Density-matrix bounds for H₂PPH₂ and GeH₂ at infinite separation

A is diphosphane (H₂PPH₂). The model geometry is C2h, with these bond lengths in Å: P1–P2 2.25; P1–H1, P1–H2, P2–H3, P2–H4 1.43. Angle: H1–P1–P2 93°. Dihedrals: H2–P1–P2–H3 −88°, H1–P1–P2–H3 180°. H_A is its Coulomb Hamiltonian in the natural orbitals of a ¹Ag CASSCF(2,2)/cc-pVDZ solution (C2h labels), with 16 inner orbitals (6 ag, 2 bg, 2 au, 6 bu) kept full. It is counted from the determinant with occupations |20⟩, at −683.7927 hartree.
1 (ag): σ(P1–P2); P 3p 94%
2 (bu): σ*(P1–P2); P 3p 86%, P 3s 10%

B is triplet germylene (GeH₂). The model geometry, chosen for the triplet, is C2v, with these bond lengths in Å: each Ge–H 1.54. Angle: H1–Ge–H2 120°. H_B is its Coulomb Hamiltonian in the natural orbitals of a ³B₁ CASSCF(6,6)/cc-pVDZ solution (C2v labels), with 14 inner orbitals (7 a₁, 1 a₂, 3 b₁, 3 b₂) kept full. It is counted from the determinant with occupations |221100⟩, at −2076.4262 hartree.
3 (a₁): σ(Ge–H); Ge 4s 53%, H 1s 42%
4 (b₂): σ(Ge–H); H 1s 57%, Ge 4p 42%
5 (a₁): on Ge; Ge 4p 63%, Ge 4s 26%
6 (b₁): Ge 4pπ
7 (a₁): σ*(Ge–H); H 1s 45%, Ge 4p 31%
8 (b₂): σ*(Ge–H); Ge 4p 55%, H 1s 42%

E is the lowest energy, in millihartree (mEh), of H = H_A + H_B with 8 electrons, in any spin and shared in any way between these fixed orbitals. This finite model is defined by its integrals in double precision, and its lower bounds say nothing about the continuum. Does a lower bound for the whole equal the sum of those for the parts?

Energy bounds are rounded outwards (lower ones down, upper ones up). The gaps and percentages that follow come from the printed numbers.

⟨H⟩ is linear in the one- and two-electron density matrices (the moments), so its minimum under conditions that every state obeys is a lower bound, here certified in interval arithmetic. The minimizing moments are called the optimum. With annihilators a, occupations n = a†a and their total N, ⟨Y†Y⟩ ≥ 0 for any linear combination Y of monomials aa (D), a†a† (Q) or a†a (G). For aaa (T1) or a†aa (T2), the three-electron terms cancel in ⟨Y†Y + YY†⟩ ≥ 0. T2′ is ⟨Y†Y + CC†⟩ ≥ 0, where C is of type a†aa and Y adds single annihilators to it.

With 2 electrons, A's lowest singlet has the leading weights |20⟩ 0.987, |02⟩ 0.013. With 6 electrons, B's lowest triplet has the leading weights |221100⟩ 0.970, |111111⟩ 0.0059, |201120⟩ 0.0051, |202110⟩ 0.0031. H conserves N_A, the number of electrons on A, so each part can be bounded alone at each charge, by DQG from below and full CI from above.
N_A | charges | spins of the trial states | E_A in | E_B in | sum in
0 | H₂PPH₂²⁺ + GeH₂²⁻ | 0, 0 | [1344.2, 1344.3] | [369.4, 370.7] | [1713.6, 1715.0]
1 | H₂PPH₂⁺ + GeH₂⁻ | 1/2, 1/2 | [456.0, 456.1] | [−3.7, 1.9] | [452.3, 458.0]
2 | H₂PPH₂ + GeH₂ | 0, 1 | [−11.637, −11.636] | [−47.589, −33.031] | [−59.226, −44.667]
3 | H₂PPH₂⁻ + GeH₂⁺ | 1/2, 1/2 | [288.2, 288.3] | [241.5, 252.1] | [529.7, 540.4]
4 | H₂PPH₂²⁻ + GeH₂²⁺ | 0, 0 | [1003.6, 1003.7] | [888.3, 891.8] | [1891.9, 1895.5]
So −59.226 ≤ E ≤ −44.667, and this model's lowest split is H₂PPH₂ + GeH₂. T1 and T2′ on each part raise the lower bound to −45.080. The trial energy of H₂PPH₂⁺ + GeH₂⁻ is 502.667 mEh higher. This transfer energy is not the real species', since the orbitals were optimized for H₂PPH₂ + GeH₂, and favour those charges. The correlation energy, −E, is thus 44.667 mEh.

Now bound all 8 orbitals together, with spin-averaged moments and only ⟨X(N − 8)⟩ = 0 for X = 1 or a†a. The integer cuts are ⟨(N_A − j)(N_A − j − 1)⟩ ≥ 0 for whole j, which hold since no integer lies between j and j + 1. Gaps are to the numerically exact trial energy, −44.667. The last four columns are rounded, uncertified moments of each optimum.
conditions | E ≥ | gap over correlation energy | seconds | ⟨N_A⟩ | its variance | ⟨H_A⟩ | ⟨H_B⟩
DQ | −435 | 874% | 0.07 | 2.000 | −2.000 | 12.5 | −447.1
DQ, and variance ≥ 0 | −122.1 | 173% | 0.06 | 2.000 | 0.000 | −3.5 | −118.6
DQG | −59.25 | 33% | 0.2 | 2.000 | 0.000 | −11.6 | −47.6
DQG+T1 | −50.31 | 13% | 0.3 | 2.000 | 0.000 | −11.6 | −38.7
DQG, plus T1 and T2′ on each part | −45.141 | 1.1% | 0.6 | 2.000 | 0.000 | −11.6 | −33.5
DQG+T1+T2′ | −45.079 | 0.92% | 1.1 | 2.000 | 0.000 | −11.6 | −33.4
DQG and integer cuts | −59.25 | 33% | 0.2 | 2.000 | 0.000 | −11.6 | −47.6
DQG+T1+T2′ and integer cuts | −45.079 | 0.92% | 1 | 2.000 | 0.000 | −11.6 | −33.4

DQ allows a negative variance, which G forbids with Y = N_A − 2.000. Variance ≥ 0 alone brings 83% of G's gain. DQG on the whole is 0.024 mEh (0.054% of the correlation energy) below DQG on the parts. Its occupations are 1.97, 0.03, 1.97, 1.96, 1.35, 0.65, 0.04, 0.03, against 1.97, 0.03, 1.98, 1.97, 1.00, 1.00, 0.03, 0.02 in Ψ, the product of the two trial states, each averaged over its spin.

The DQG optimum violates T1 within one part, for example on orbitals 4 [B: σ(Ge–H)], 6 [B: Ge 4pπ] and 8 [B: σ*(Ge–H)]. Take Y₁ = a₈↑a₆↑a₄↓ and Y₂ = a₈↑a₆↓a₄↑ (braces are anticommutators).
rounded mean of | Ψ | DQG
{Y₁†, Y₁} = n₄↓n₆↑n₈↑ + (1−n₄↓)(1−n₆↑)(1−n₈↑) = 1 − n₄↓ − n₆↑ − n₈↑ + n₄↓n₆↑ + n₄↓n₈↑ + n₆↑n₈↑ | 0.008 | 0.003
{Y₂†, Y₂} = n₄↑n₆↓n₈↑ + (1−n₄↑)(1−n₆↓)(1−n₈↑) | 0.007 | −0.001
{Y₁†, Y₂} = [n₈↑ + (1−n₈↑)]a†₄↓a†₆↑a₆↓a₄↑ = a†₄↓a†₆↑a₆↓a₄↑ | 0.000 | 0.005
The last column's −0.001 for Y₂ is already impossible, and the cross term makes it worse. For Y = Y₁ − Y₂, ⟨Y†Y + YY†⟩ = 0.003 − 0.001 − 2×0.005 = −0.008, against 0.015 in Ψ. Adding this 2×2 block gives E ≥ −59.16, closing 0.6% of the gap.

The DQG optimum violates T2 within one part, for example on orbitals 3 [B: σ(Ge–H)], 4 [B: σ(Ge–H)] and 6 [B: Ge 4pπ]. Take Y₁ = a†₄↓a₆↓a₃↑ and Y₂ = a†₄↑a₆↑a₃↑.
rounded mean of | Ψ | DQG
{Y₁†, Y₁} = n₃↑(1−n₄↓)n₆↓ + (1−n₃↑)n₄↓(1−n₆↓) = n₄↓ − n₃↑n₄↓ + n₃↑n₆↓ − n₄↓n₆↓ | 0.009 | 0.001
{Y₂†, Y₂} = n₃↑(1−n₄↑)n₆↑ + (1−n₃↑)n₄↑(1−n₆↑) | 0.013 | −0.001
{Y₁†, Y₂} = −[n₃↑ + (1−n₃↑)]a†₄↑a†₆↓a₆↑a₄↓ = −a†₄↑a†₆↓a₆↑a₄↓ | 0.000 | −0.005
The last column's −0.001 for Y₂ is already impossible, and the cross term makes it worse. For Y = Y₁ + Y₂, ⟨Y†Y + YY†⟩ = 0.001 − 0.001 − 2×0.005 = −0.010, against 0.022 in Ψ. Adding this 2×2 block gives E ≥ −59.19, closing 0.4% of the gap. Some tries that closed less are left out.